Weighted clusters for the spin-1/2 XXZ model on a modulated dice lattice, J = (1, 0.6, 0.4, 0.4), Δ = 2

Spins 1/2 sit on an infinite dice lattice with a periodic pattern of couplings. Its 2D cell has six sites (A, B, C1, C2, D1, D2), and C1(−1,0) is C1 shifted by (−1,0) cells. Each cell's twelve bonds form four symmetry classes:
class 1, J₁ = 1: A–C1, A–C2 (making three-site paths)
class 2, J₂ = 0.6: B–C1, B–C1(−1,0), B–C2(0,1), B–C2(−1,1) (making one-dimensional strands)
class 3, J₃ = 0.4: A–D1, A–D1(1,0), A–D2, A–D2(1,0) (making one-dimensional strands)
class 4, J₄ = 0.4: B–D1, B–D2(0,1) (making three-site paths)
H = Σ J (SˣᵢSˣⱼ + SʸᵢSʸⱼ + Δ SᶻᵢSᶻⱼ) counts each bond once, with Δ = 2 and ħ = 1. Bound the ground-state energy per site, e.

Bounds are rounded outwards (lower ones down, upper ones up). Gaps and percentages come from the printed numbers.

Let t₁, t₂, t₃, t₄ be the means of ⟨SˣSˣ + SʸSʸ⟩ over each class and z₁, z₂, z₃, z₄ those of ⟨SᶻSᶻ⟩ over each class. Then e = (1/3)t₁ + 0.4 t₂ + (4/15)t₃ + (2/15)t₄ + (2/3)z₁ + 0.8 z₂ + (8/15)z₃ + (4/15)z₄. One bond splits by its total Sᶻ, with levels −1, 0, 0.5 in class 1; −0.6, 0, 0.3 in class 2; −0.4, 0, 0.2 in classes 3 and 4. Term by term, e ≥ −(1/3) × 1 − (2/3) × 0.6 − 0.4 > −1.1334.

Any state bounds e from above. These repeat a unit along the given cell vectors, perhaps with commuting or disjoint gates on top, so that interval arithmetic can evaluate them on the infinite lattice.
optimized unit | repeated by | e ≤
six unentangled spins | (1,0) (0,1) | −0.5666
six spins with 12 commuting gates exp(−iθSᶻSᶻ), one a bond, in local axes | (1,0) (0,1) | −0.6107
one 12-site cluster | (1,1) (1,−1) | −0.6020
one 12-site cluster joined by three 4-site gates | (1,1) (1,−1) | −0.6122

For Anderson's cluster bound, spread one cell's total couplings, 2 for t₁, 2.4 for t₂, 1.6 for t₃, 0.8 for t₄, 4 for z₁, 4.8 for z₂, 3.2 for z₃ and 1.6 for z₄, over the matching terms in a cluster, to make an operator W. Averaged over its symmetry copies, ⟨W⟩ = 6e in the ground state, so e ≥ λ/6 for its lowest eigenvalue λ. The weights can be tuned, and other terms added with weights that cancel over equivalent places, since neither changes that average. These are six of 50 clusters tried with tuned weights, each the best trade-off of bound and simplicity in its size range, except V, picked as a weaker contrast:
I, C1 with its three neighbours and two further sites: C1, A, B, B(1,0), D1, D1(1,0)
II, C1 with its three neighbours and four further sites: C1, A, B, B(1,0), C2(0,1), C2, D1, D1(1,0)
III, C1 with its three neighbours and six further sites: C1, A, B, B(1,0), C2(0,1), C2, D1, D1(1,0), D2, D2(1,0)
IV, C1 with its three neighbours and eight further sites: C1, A, B, B(1,0), C2(0,1), C2, D1, D1(1,0), D2, D2(1,0), C2(1,1), C2(−1,1)
V, a class-2 square with six of its ten neighbours and two further sites: B, C1, B(1,0), C2(0,1), A, A(0,1), C2, C1(0,1), D1, D1(1,0), D2(0,1), D2(1,1)
VI, C1 with its three neighbours and ten further sites: C1, A, B, B(1,0), C2(0,1), C2, D1, D1(1,0), D2, D2(1,0), C1(1,0), C1(−1,0), A(1,0), A(−1,0)

The table has certified lower bounds on e, with the number of free weights in brackets. The gap is from a row's best bound to the best trial state's energy, relative to that energy's magnitude, 0.6122.
cluster | sites | bonds by class | equal weights | tuned weights | added pair terms | added four-site terms | gap | seconds
I | 6 | 1+2+2+2 | −0.6793 | none free | none free | none free | 11% | 0.1
II | 8 | 2+4+2+2 | −0.6467 | −0.6394 (4) | none free | −0.6393 (5) | 4.4% | 0.4
III | 10 | 2+4+4+2 | −0.6391 | −0.6284 (6) | −0.6267 (12) | not run | 2.4% | 0.4
IV | 12 | 2+6+4+2 | −0.6330 | −0.6223 (8) | −0.6209 (18) | not run | 1.4% | 2
V | 12 | 4+4+4+4 | −0.6393 | −0.6322 (2) | none free | not run | 3.3% | 0.7
VI | 14 | 4+6+8+2 | −0.6440 | −0.6209 (14) | −0.6197 (32) | not run | 1.2% | 22
On VI, tuned weights close 73% of the gap from −0.6440 and added pair terms 3.8%. The 10 sites of III beat the 12 of V by 0.0055.

Number the sites of IV from 1 to 12. Each row's terms share its weight evenly.
for | terms | equal weight | mean in a ground state of that W | tuned weight
t₁ | 1–2 | 1 | −0.135 | 1
t₁ | 2–6 | 1 | −0.171 | 1
t₂ | 1–3, 1–4 | 0.8 | −0.077 | 1.2
t₂ | 3–5, 4–5 | 0.8 | −0.116 | 0.6
t₂ | 3–12, 4–11 | 0.8 | −0.150 | 0.6
t₃ | 2–7, 2–8 | 0.8 | −0.053 | 0.7
t₃ | 2–9, 2–10 | 0.8 | −0.056 | 0.9
t₄ | 3–7, 4–8 | 0.8 | −0.120 | 0.8
z₁ | 1–2 | 2 | −0.223 | 3.9
z₁ | 2–6 | 2 | −0.234 | 0.1
z₂ | 1–3, 1–4 | 1.6 | −0.212 | 4.7
z₂ | 3–5, 4–5 | 1.6 | −0.221 | 0.1
z₂ | 3–12, 4–11 | 1.6 | −0.232 | 0
z₃ | 2–7, 2–8 | 1.6 | −0.213 | 2.9
z₃ | 2–9, 2–10 | 1.6 | −0.220 | 0.3
z₄ | 3–7, 4–8 | 1.6 | −0.226 | 1.6
Equal weights let t₂ be −0.150 on 3–12 but −0.077 on the equivalent 1–3. Tuning gives these two terms the weights 0.30 and 0.60, and both means become −0.093 in a mixture of the tuned W's lowest states. For total Sᶻ = 1, 2, 3, 4, 5, W's lowest levels are −3.7173, −3.7300, −3.7335, −2.4220, −1.2294, and no other sector goes below the least of them. With these rounded weights, interval Cholesky factorization proves W ≥ −3.7336, so e ≥ −0.6223.

That optimum still tells apart operators that the lattice makes equivalent. Added terms equalize the set below, the best of up to four tried, using one of the ten further free weights.
added terms | mean beforehand | weight
Sᶻ₁Sᶻ₇, Sᶻ₁Sᶻ₈ | 0.224 | −1.82
Sᶻ₆Sᶻ₉, Sᶻ₆Sᶻ₁₀ | 0.237 | 1.82
The 16 earlier weights are now 1.54, 0.46, 1.22, 0.58, 0.6, 0.96, 0.64, 0.8, 1.9, 2.1, 4.73, 0.05, 0.02, 1.05, 2.15, 1.6. With this rounding, W ≥ −3.7271, so e ≥ −0.6212, a gain of 0.0011. The table's −0.6209 comes from a separate certificate, with all 18 free weights tuned to seven decimals.

The best lower bound is the table's entry for VI with added pair terms, whose certificate isn't printed. So −0.6197 ≤ e ≤ −0.6122, which is 0.0456 to 0.0531 below the unentangled state's −0.5666. Quantum Monte Carlo on 960 sites at temperature 1/40 gives an uncertified −0.6126 ± 0.0001, 95% of the way from the lower bound to the upper.
uncertified mean | optimum of cluster VI | best trial state | difference × coefficient in e
t₁ | −0.1275 | −0.1224 | 0.0017
t₂ | −0.0896 | −0.0696 | 0.0080
t₃ | −0.0521 | −0.0483 | 0.0010
t₄ | −0.1093 | −0.0573 | 0.0069
z₁ | −0.2287 | −0.2326 | −0.0026
z₂ | −0.2242 | −0.2293 | −0.0041
z₃ | −0.2220 | −0.2280 | −0.0032
z₄ | −0.2349 | −0.2360 | −0.0003
The last column adds up to 0.0074, which differs from cluster VI's gap of 0.0075 owing to rounding.

Retuning cluster IV, without added terms, at other values of Δ gives these bounds, beside some of its uncertified means:
Δ | e ≥ | z₁ | z₂ | z₃ | z₄
0.5 | −0.3569 | −0.08 | −0.06 | −0.03 | −0.09
1 | −0.3987 | −0.14 | −0.11 | −0.09 | −0.14
1.5 | −0.4999 | −0.21 | −0.20 | −0.20 | −0.22
2.5 | −0.7525 | −0.24 | −0.23 | −0.23 | −0.24
3 | −0.8866 | −0.24 | −0.24 | −0.24 | −0.24
4 | −1.1606 | −0.24 | −0.24 | −0.24 | −0.25
Used as a trial state at another Δ, the original ground state has energy e + ((1/3)z₁ + 0.4 z₂ + (4/15)z₃ + (2/15)z₄)(Δ − 2), which can't be below that row's bound. Since e ≤ −0.6122, Δ = 4 gives (1/3)z₁ + 0.4 z₂ + (4/15)z₃ + (2/15)z₄ ≥ (−1.1606 + 0.6122)/2 ≥ −0.275 and Δ = 1.5 gives (1/3)z₁ + 0.4 z₂ + (4/15)z₃ + (2/15)z₄ ≤ (−0.4999 + 0.6122)/(−0.5) ≤ −0.224.